Bose–Hubbard model on the breathing kagome lattice at filling 1

Each site of the infinite breathing kagome lattice (up and down triangles share corners) holds any number of bosons, n = b†b. A site has 2 up bonds and 2 down bonds.
H = −Σ_up K_ij − 2 Σ_down K_ij + Σ u_i, with K_ij = b_i†b_j + h.c. and u = 20n(n − 1).
Bound e, the lowest energy per site at mean density ⟨n⟩ = 1.

Bounds and percentage ranges are rounded outwards (lower ends down, upper ends up). Gaps and other percentages come from the printed numbers.

Anderson's bound writes H as a sum of overlapping cluster Hamiltonians h, each at least its lowest level. A chemical potential handles the density: replacing u by v = u − 3n shifts e by −3. Each h conserves N = Σ n, so small N can be diagonalized (levels at or near the minimum are rounded down, to certified floors). For the tail of large N, h is bounded by a sum of one-site floors, since ±K_ij ≤ n_i + n_j.
An up bond has h = −K₁₂ + (1/6)(v₁ + v₂). On |1, 1⟩, |2, 0⟩ (symmetrized) it is [−1, −2; −2, 17/3]. For N = 0…2 the lowest levels are 0, −1.5, −1.554. For whole n the floor is (10/3)n² − (29/6)n ≥ 5n − 6.5 on each end, so h ≥ 5N − 13, which is at least 2 from N = 3 on.
A down bond has 2 times the h of an up bond.
So e ≥ 3 − 1.554 − 3.108 ≥ −1.662.

For the star of bonds around a site, let h be 0.78u − 14.21n at the centre, plus the mean of 0.05u − 0.55n − K over its 2 up neighbours, plus the mean of 0.17u − 2.72n − 2K over its 2 down neighbours. For N = 0…8 the lowest levels are 0, −14.399, −16.107, −17.481, −17.886, −18.1626, −17.669, −16.952, −15.748, and none is below −14.235 from there to N = 11. For whole n the floor is 15.6n² − 32.81n ≥ 2n − 19.21 on the centre, 0.5n² − 1.275n ≥ 2n − 5.325 on each of 2 tips and 1.7n² − 4.06n ≥ 2n − 5.32 on each of 2 tips, so h ≥ 2N − 40.5, which is at least −16.5 from N = 12 on. The stars add up to H with u replaced by u − 17.48n, so e ≥ 17.48 − 18.1626 ≥ −0.683.

Trial states bound e from above. The best Gutzwiller product of one-site states that was found has n = 1. On-site energy 0 and hopping 0 give e ≤ 0.000. Products of clusters of 2 sites, holding 1/6 of the up bonds and 1/3 of the down bonds, give −0.148. Those of 3 sites, holding all the down bonds, give −0.454. A pair gas starts from n = 1 everywhere, with energy 0. Exciting a bond to (|2, 0⟩ + |0, 2⟩)/√2 costs Δ = 40, with matrix element τ = 2 and 4 on up and down bonds. Let ψ be the square root of a distribution that excites disjoint bonds with weight y² each, y = 0.048 and 0.096. As ψ ≥ 0 and no off-diagonal element of H is positive, other hops can be dropped, and a bond that is excited with probability w adds at most w(Δ − 2τ/y). The monomer–dimer recursion gives w ≥ 0.002207 and 0.008889. With 1 and 1 bonds per site that adds at most −0.480, so e ≤ −0.480.

In the table, a cluster's bonds first have equal weights within a class, each with its share of its ends. Then each u, n and bond gets its own weight. The chemical potential is optimized for every entry. Sectors up to the listed N are certified one by one, on symmetric states, which hold the lowest level by Perron–Frobenius. A double star is a bond and every bond that touches it. A star's rim is the bonds among its tips. 'With all neighbours' adds every adjacent site, and all bonds among them. An asterisk means that the tail's floor is reached, so a higher N could do better. Gaps from the reweighted bounds to −0.480 are relative to T = 0.925, the size of the retained hopping energy in the pair gas.
clusters | sites | N ≤ | states in the largest sector | e ≥ (equal) | e ≥ (reweighted) | gap | seconds
bonds | 2, 2 | 24 | 13 | −1.662 | −1.662 | 128% | 0.2
triangles | 3, 3 | 6 | 7 | −1.067 | −1.067 | 63% | 0.08
stars | 5 | 11 | 448 | −0.812 | −0.683 | 22% | 1
stars with their rims | 5 | 11 | 448 | −0.843 | −0.678 | 21% | 1
double stars | 7, 7 | 19 | 28448 | −0.749 | −0.628 | 16% | 77
bonds with all neighbours | 7, 7 | 19 | 28448 | −0.788 | −0.628 | 16% | 84
triangles with all neighbours | 9, 9 | 16 | 26598 | −0.772 | −0.597* | 13% | 29

For the triangles with all neighbours, leaving the weights of n, of u or of the bonds unoptimized gives −0.694, −0.734 or −0.769. With all weights free, also making equivalent sites agree on every P(n) up to n = 4 gives −0.596. Thus −0.596 ≤ e ≤ −0.480, and the Gutzwiller bound is too high by 51% to 65% of T.

With the hopping scaled by s, using reweighted stars with their rims:
s | e ≥ | Gutzwiller e ≤ | its largest |⟨b⟩|
1/4 | −0.034 | 0.000 | 0
1/2 | −0.145 | 0.000 | 0
3/4 | −0.353 | 0.000 | 0
5/4 | −1.139 | −0.044 | 0.37
3/2 | −1.745 | −0.424 | 0.59
2 | −3.365 | −1.868 | 0.76
As e is concave in s, the true hopping energy at s = 1 is at least (−1.745 + 0.48)/0.5 = −2.53 and at most (−0.48 + 0.145)/0.5 = −0.67.